A sum of squares for two coupled anharmonic coordinates

(a) A particle in two dimensions has H = −∇² + V with V = x⁴ + x²y/2 + 2y² (ħ²/2m = 1). E₀ is its lowest energy. Enclose E₀ between a sum of squares and a Gaussian.
(b) As in (a), with V = x⁴ + x²y + 2y².
(c) As in (a), with V = x⁴ + 2x²y + 2y².

Bounds are rounded outwards (lower ones down, upper ones up). Gaps and percentages come from the rounded numbers as printed.

(a) For any real vector field W, H = ΣAᵢ†Aᵢ + U with Aᵢ = ∂ᵢ + Wᵢ and U = V + div W − |W|². So E₀ ≥ min U.

W = (5x/4, 5y/4) has div W = 5/2 and |W|² = 25x²/16 + 25y²/16, so
  U = x⁴ + x²y/2 − 25x²/16 + 7y²/16 + 5/2
    = (x² + y/4 − 13/16)² + x²/16 + (3/8)(y + 13/24)² + 2657/1536
and E₀ ≥ 2657/1536 > 1.72.

W = (x, 4y/3) has div W = 7/3 and |W|² = x² + 16y²/9, so
  U = x⁴ + x²y/2 − x² + 2y²/9 + 7/3
    = (x² + y/4 − 1/2)² + (23/144)(y + 18/23)² + 137/69
and E₀ ≥ 137/69 > 1.98.

W = (x, 11y/8 + 3/32) has div W = 19/8 and |W|² = x² + 121y²/64 + 33y/128 + 9/1024, so
  U = x⁴ + x²y/2 − x² + 7y²/64 − 33y/128 + 2423/1024
    = (x² + y/4 − 1/2)² + (3/64)(y − 1/12)² + 1625/768
and E₀ ≥ 1625/768 > 2.11.

Upper bound. Let ψ² be Gaussian with variances (α, β) and mean (0, y₀), so that its kinetic energy is 1/(4α) + 1/(4β). Here ⟨V⟩ = 3α² + y₀α/2 + 2y₀² + 2β. With α = 1/3, β = 1/3 and y₀ = 0, E₀ ≤ (3/4 + 3/4) + (1/3 + 2/3) = 5/2 = 2.5.

So 2.11 ≤ E₀ ≤ 2.50, a gap of 16% of the zero-point energy. Numerically (uncertified) E₀ ≈ 2.468. On the same scale the lower bounds 1.72, 1.98 and 2.11 miss it by 30%, 20% and 15%, and the upper by 1.3%.

(b) W = (x, y) has div W = 2 and |W|² = x² + y², so
  U = x⁴ + x²y − x² + y² + 2
    = (x² + y/2 − 1/2)² + (3/4)(y + 1/3)² + 5/3
and E₀ ≥ 5/3 > 1.66.

W = (3x/4, 5y/4) has div W = 2 and |W|² = 9x²/16 + 25y²/16, so
  U = x⁴ + x²y − 9x²/16 + 7y²/16 + 2
    = (x² + y/2 − 9/32)² + (3/16)(y + 3/4)² + 1859/1024
and E₀ ≥ 1859/1024 > 1.81.

W = (9x/10, 13y/10 + 3/20) has div W = 11/5 and |W|² = 81x²/100 + 169y²/100 + 39y/100 + 9/400, so
  U = x⁴ + x²y − 81x²/100 + 31y²/100 − 39y/100 + 871/400
    = (x² + y/2 − 41/100)² + x²/100 + (3/50)(y + 1/6)² + 7529/3750
and E₀ ≥ 7529/3750 > 2.00.

W = (x, 3x²/10 + 7y/5 + 1/20) has div W = 12/5 and |W|² = 9x⁴/100 + 21x²y/25 + 103x²/100 + 49y²/25 + 7y/50 + 1/400, so
  U = 91x⁴/100 + 4x²y/25 − 103x²/100 + y²/25 − 7y/50 + 959/400
    = (91/100)(x² + 8y/91 − 103/182)² + (3/91)(y − 3/4)² + 167/80
and E₀ ≥ 167/80 > 2.08.

Upper bound. Here ⟨V⟩ = 3α² + y₀α + 2y₀² + 2β. With α = 1/3, β = 1/3 and y₀ = 0, E₀ ≤ (3/4 + 3/4) + (1/3 + 2/3) = 5/2 = 2.5.

So 2.08 ≤ E₀ ≤ 2.50, a gap of 17% of the zero-point energy. Numerically (uncertified) E₀ ≈ 2.449. On the same scale the lower bounds 1.66, 1.81, 2.00 and 2.08 miss it by 32%, 26%, 18% and 15%, and the upper by 2.1%.

(c) W = (2x/3, 2y/3) has div W = 4/3 and |W|² = 4x²/9 + 4y²/9, so
  U = x⁴ + 2x²y − 4x²/9 + 14y²/9 + 4/3
    = (x² + y − 2/9)² + (5/9)(y + 2/5)² + 484/405
and E₀ ≥ 484/405 > 1.19.

W = (3x/5, y + 1/5) has div W = 8/5 and |W|² = 9x²/25 + y² + 2y/5 + 1/25, so
  U = x⁴ + 2x²y − 9x²/25 + y² − 2y/5 + 39/25
    = (x² + y − 1/5)² + x²/25 + 38/25
and E₀ ≥ 38/25 = 1.52.

W = (4x/5, 7x²/10 + 7y/5) has div W = 11/5 and |W|² = 49x⁴/100 + 49x²y/25 + 16x²/25 + 49y²/25, so
  U = 51x⁴/100 + x²y/25 − 16x²/25 + y²/25 + 11/5
    = (51/100)(x² + 2y/51 − 32/51)² + (2/51)(y + 8/25)² + 1247/625
and E₀ ≥ 1247/625 > 1.99.

Upper bound. Here ⟨V⟩ = 3α² + 2y₀α + 2y₀² + 2β. With α = 1/3, β = 1/3 and y₀ = −1/6, E₀ ≤ (3/4 + 3/4) + (1/3 − 1/9 + 13/18) = 22/9 < 2.45.

So 1.99 ≤ E₀ ≤ 2.45, a gap of 19% of the zero-point energy. Numerically (uncertified) E₀ ≈ 2.360. On the same scale the lower bounds 1.19, 1.52 and 1.99 miss it by 50%, 36% and 16%, and the upper by 3.8%.